Slicing a valley into transverse oscillators

(a) A particle in two dimensions has H = −∇² + V with V = 2x⁴ + 2x³ + 4(y − x²)² (ħ²/2m = 1). E₀ is its lowest energy. Bound E₀ from below by solving for y at fixed x, and from above by a trial state.
(b) As in (a), with V = 2x⁴ + 3x³ + 4(y − x²)².
(c) As in (a), with V = 2x⁴ + 4x³ + 4(y − x²)².

Bounds are rounded outwards (lower ones down, upper ones up). Gaps and percentages come from the rounded numbers as printed.

(a) At fixed x the y oscillator has energy at least 2. So E₀ is at least the lowest level of a particle on the line, for which now V = 2x⁴ + 2x³ + 2. For real W(x), integrating ‖ψ′ + Wψ‖² by parts gives H = A†A + U, with A = d/dx + W and U = V + W′ − W². As A†A ≥ 0, E₀ ≥ inf U, and a number lies under U if the difference can be written with no negative term.

With W = ax, U = 2x⁴ + 2x³ − a²x² + a + 2, and inf U is largest near a = 0.656. For W = x,
  W′ = 1 and W² = x²
  U = 2x⁴ + 2x³ − x² + 3
  U − 2 = 2x⁴ + 2x³ − x² + 1 = (x + 1)²[(x − 1)² + x²] ≥ 0
so E₀ ≥ 2.

With W = bx + a, U = 2x⁴ + 2x³ − b²x² − 2abx − a² + b + 2, and inf U is largest near a = 0.385 and b = 1.08. For W = x + 1/3,
  W′ = 1 and W² = x² + 2x/3 + 1/9
  U = 2x⁴ + 2x³ − x² − 2x/3 + 26/9
  U − 5/2 = 2x⁴ + 2x³ − x² − 2x/3 + 7/18 = 2(x² + x/2 − 2/5)² + (1/10)(x + 2/3)² + 11/450 ≥ 0
so E₀ ≥ 5/2 = 2.5.

Upper bound, in the plane. Under ψ², let x and y − κx² be independent Gaussians with variances α and β, and means x₀ and 0. The Gaussian has ⟨H⟩ = 1/(4α) + 1/(4β) + κ²(x₀² + α)/β + 2x₀⁴ + 2x₀³ + 12x₀²α + 6x₀α + 6α² + 4β + (1 − κ)²(4x₀⁴ + 24x₀²α + 12α²), and α = 1/4, β = 1/4, κ = 1/2 and x₀ = −1/8 give E₀ ≤ 1 + 1 + 17/64 + 473/2048 + 1 + 865/4096 = 15187/4096 < 3.71.

So 2.50 ≤ E₀ ≤ 3.71, a gap of 32% of the zero-point energy (3.74). Numerically (uncertified) E₀ ≈ 3.531. On the same scale the lower bounds 2.00 and 2.50 miss it by 41% and 28%, and the upper by 4.8%. The problem on the line has its level near 3.080, so slicing causes 44% of the best lower bound's miss.

(b) At fixed x the y oscillator has energy at least 2. So E₀ is at least the lowest level of a particle on the line, for which now V = 2x⁴ + 3x³ + 2.

With W = ax², U = (2 − a²)x⁴ + 3x³ + 2ax + 2, and inf U is largest near a = −0.553. For W = −x²/2,
  W′ = −x and W² = x⁴/4
  U = 7x⁴/4 + 3x³ − x + 2
  U − 13/8 = 7x⁴/4 + 3x³ − x + 3/8 = (7/4)(x² + 6x/7 − 2/5)² + (4/35)(x + 7/8)² + 3/400 ≥ 0
so E₀ ≥ 13/8 > 1.62.

With W = kx² + bx + a, U = (2 − k²)x⁴ + (3 − 2bk)x³ − (2ak + b²)x² + (2k − 2ab)x − a² + b + 2, and inf U is largest near a = 0.527, b = 0.520 and k = −0.369. For W = −x²/2 + x/2 + 1/2,
  W′ = 1/2 − x and W² = x⁴/4 − x³/2 − x²/4 + x/2 + 1/4
  U = 7x⁴/4 + 7x³/2 + x²/4 − 3x/2 + 9/4
  U − 15/8 = 7x⁴/4 + 7x³/2 + x²/4 − 3x/2 + 3/8 = (7/4)(x² + x − 9/20)² + (3/40)(x + 1/2)² + 3/1600 ≥ 0
so E₀ ≥ 15/8 > 1.87.

Upper bound, in the plane. The Gaussian has ⟨H⟩ = 1/(4α) + 1/(4β) + κ²(x₀² + α)/β + 2x₀⁴ + 3x₀³ + 12x₀²α + 9x₀α + 6α² + 4β + (1 − κ)²(4x₀⁴ + 24x₀²α + 12α²), and α = 1/4, β = 1/4, κ = 1/2 and x₀ = −1/4 give E₀ ≤ 1 + 1 + 5/16 − 5/128 + 1 + 73/256 = 911/256 < 3.56.

So 1.87 ≤ E₀ ≤ 3.56, a gap of 38% of the zero-point energy (4.40). Numerically (uncertified) E₀ ≈ 3.336. On the same scale the lower bounds 1.62 and 1.87 miss it by 39% and 33%, and the upper by 5.1%. The problem on the line has its level near 2.580, so slicing causes 52% of the best lower bound's miss.

(c) At fixed x the y oscillator has energy at least 2. So E₀ is at least the lowest level of a particle on the line, for which now V = 2x⁴ + 4x³ + 2.

With W = ax², U = (2 − a²)x⁴ + 4x³ + 2ax + 2, and inf U is largest near a = −0.280. For W = −x²/2,
  W′ = −x and W² = x⁴/4
  U = 7x⁴/4 + 4x³ − x + 2
  U + 11/8 = 7x⁴/4 + 4x³ − x + 27/8 = (7/4)(x² + 8x/7 − 5/6)² + (53/84)(x + 98/53)² + 19/7632 ≥ 0
so E₀ ≥ −11/8 > −1.38.

With W = bx² + a, U = (2 − b²)x⁴ + 4x³ − 2abx² + 2bx + 2 − a², and inf U is largest near a = 1.14 and b = −0.710. For W = 1 − 2x²/3,
  W′ = −4x/3 and W² = 4x⁴/9 − 4x²/3 + 1
  U = 14x⁴/9 + 4x³ + 4x²/3 − 4x/3 + 1
  U − 1/4 = 14x⁴/9 + 4x³ + 4x²/3 − 4x/3 + 3/4 = (14/9)(x² + 9x/7 − 1/2)² + (20/63)(x + 21/20)² + 1/90 ≥ 0
so E₀ ≥ 1/4 = 0.25.

Upper bound, in the plane. The Gaussian has ⟨H⟩ = 1/(4α) + 1/(4β) + κ²(x₀² + α)/β + 2x₀⁴ + 4x₀³ + 12x₀²α + 12x₀α + 6α² + 4β + (1 − κ)²(4x₀⁴ + 24x₀²α + 12α²), and α = 1/3, β = 1/3, κ = 2/3 and x₀ = −1/3 give E₀ ≤ 3/4 + 3/4 + 16/27 − 28/81 + 4/3 + 184/729 = 4859/1458 < 3.34.

So 0.25 ≤ E₀ ≤ 3.34, a gap of 50% of the zero-point energy (6.24). Numerically (uncertified) E₀ ≈ 2.865. On the same scale the lower bounds −1.38 and 0.25 miss it by 68% and 42%, and the upper by 7.6%. The problem on the line has its level near 1.144, so slicing causes 66% of the best lower bound's miss.